Where the heavier nuclei go in HeH₅⁶⁺ as a piece of the face-centred cubic lattice

Sites 1–6 are fixed at (0,0,1), (0,1,0), (1,0,0), (1,1,1), (1,2,0) and (2,2,1), in units of 1.6/√2. Arrangement I has He on 1; II has He on 2; III has He on 3; IV has He on 4; V has He on 5; VI has He on 6. The other sites hold protons. An electron in ℝ³ has H = −½Δ − Σ Zᵢ/rᵢ in atomic units, Zᵢ being the 6 charges and rᵢ its distances to them. How do I, II, III, IV, V and VI rank by the ground energy E, and by E + U with the nuclear repulsion U?

Bounds are rounded outwards (lower ones down, upper ones up). Differences and the percentage come from the printed bounds.

First, each one's point group, its repulsion, and the upper bound from an atomic orbital exp(−Zᵢrᵢ) on the best site:
I (C₁): U = 13/1.6 + 1/√5.12 + 4/√7.68 + 2/3.2 is in [10.635317, 10.635318]. Site 1 feels the potential 3/1.6 + 1/2.77 + 1/3.2 ≈ 2.55, and gives E ≤ −4.53.
II (C₁): U = 14/1.6 + 1/√5.12 + 4/√7.68 + 1/3.2 is in [10.947817, 10.947818]. Site 2 feels the potential 4/1.6 + 1/2.77 ≈ 2.86, and gives E ≤ −4.84.
III (C₁): U = 13/1.6 + 2/√5.12 + 4/√7.68 + 1/3.2 is in [10.764759, 10.764760]. Site 3 feels the potential 3/1.6 + 1/2.26 + 1/2.77 ≈ 2.68, and gives E ≤ −4.66.
IV (C₁): U = 15/1.6 + 1/√5.12 + 3/√7.68 + 1/3.2 is in [11.211973, 11.211974]. Site 4 feels the potential 5/1.6 ≈ 3.13, and gives E ≤ −5.10.
V (C₁): U = 13/1.6 + 2/√5.12 + 4/√7.68 + 1/3.2 is in [10.764759, 10.764760]. Site 5 feels the potential 3/1.6 + 1/2.26 + 1/2.77 ≈ 2.68, and gives E ≤ −4.66.
VI (C₁): U = 12/1.6 + 1/√5.12 + 5/√7.68 + 2/3.2 is in [10.371161, 10.371162]. Site 6 feels the potential 2/1.6 + 2/2.77 + 1/3.2 ≈ 2.28, and gives E ≤ −4.27.

By Lieb's monotonicity theorem, E can't fall if none of the 15 distances shrinks. No matching of equal nuclei does that for any two of I, II, III, IV, V and VI.

Write E = −k²/2. Relative to −½Δ + k²/2, each k/rᵢ has the eigenvalue 1/n on the nth shell of Sturmians (hydrogen orbitals with exponent k) about its site. Raising these to 1/(N+1) past shell N can only strengthen the attraction, and dropping them only weaken it, so finite matrices enclose E (Birman–Schwinger). The table has these enclosures, and how many of the 15 pairs they order.
N | I | II | III | IV | V | VI | by E | by E+U | time
2 | [−6.76, −3.18] | [−6.77, −3.31] | [−6.76, −3.23] | [−6.78, −3.38] | [−6.76, −3.17] | [−6.75, −2.96] | 0 | 0 | 90 ms
4 | [−5.10, −4.40] | [−5.27, −4.66] | [−5.15, −4.52] | [−5.39, −4.89] | [−5.13, −4.51] | [−4.91, −4.21] | 0 | 0 | 0.2 s
6 | [−4.88, −4.67] | [−5.10, −4.92] | [−4.97, −4.79] | [−5.27, −5.13] | [−4.94, −4.75] | [−4.64, −4.44] | 10 | 1 | 0.7 s
8 | [−4.829, −4.739] | [−5.059, −4.982] | [−4.924, −4.846] | [−5.234, −5.173] | [−4.895, −4.813] | [−4.583, −4.495] | 13 | 6 | 4.8 s

N = 8 leaves open I/V, III/V in E, and I/II, I/III, I/V, I/VI, II/III, II/V, III/V, III/VI, V/VI in E + U. The ground state is invariant under its point group, and the same shells give a floor ρ under the second invariant level. So an invariant Gaussian trial function with variance σ² has Temple's E ≥ ⟨H⟩ − σ²/(ρ − ⟨H⟩).
I: 678 functions (17 s) give E ≤ ⟨H⟩ ≤ −4.793643 and σ² ≤ 0.000134; with ρ = −3.96, E(I) ≥ −4.793643 − 0.000134/0.833643 ≥ −4.79381.
II: 678 functions (17 s) give E ≤ ⟨H⟩ ≤ −5.028736 and σ² ≤ 0.000121; with ρ = −3.85, E(II) ≥ −5.028736 − 0.000121/1.178736 ≥ −5.02884.
III: 678 functions (17 s) give E ≤ ⟨H⟩ ≤ −4.8926616 and σ² ≤ 8.82×10⁻⁵; with ρ = −3.92, E(III) ≥ −4.8926616 − 8.82×10⁻⁵/0.9726616 ≥ −4.892753.
V: 678 functions (17 s) give E ≤ ⟨H⟩ ≤ −4.862499 and σ² ≤ 0.000121; with ρ = −3.99, E(V) ≥ −4.862499 − 0.000121/0.872499 ≥ −4.86264.
VI: 678 functions (17 s) give E ≤ ⟨H⟩ ≤ −4.545327 and σ² ≤ 0.000126; with ρ = −4.03, E(VI) ≥ −4.545327 − 0.000126/0.515327 ≥ −4.54558.

With the best bounds above, the differences in E are II − IV in [0.144, 0.206], III − II in [0.13598, 0.13618], V − III in [0.03002, 0.03026], I − V in [0.06868, 0.06900] and VI − I in [0.24806, 0.24849]. So IV < II < III < V < I < VI. The widest enclosure is 9.7% of the least difference between IV and VI, 0.62742. The differences in E + U are I − VI in [0.01567, 0.01610], III − I in [0.03033, 0.03060], V − III in [0.03002, 0.03026], II − V in [0.01671, 0.01697] and IV − II in [0.058, 0.120]. So VI < I < III < V < II < IV.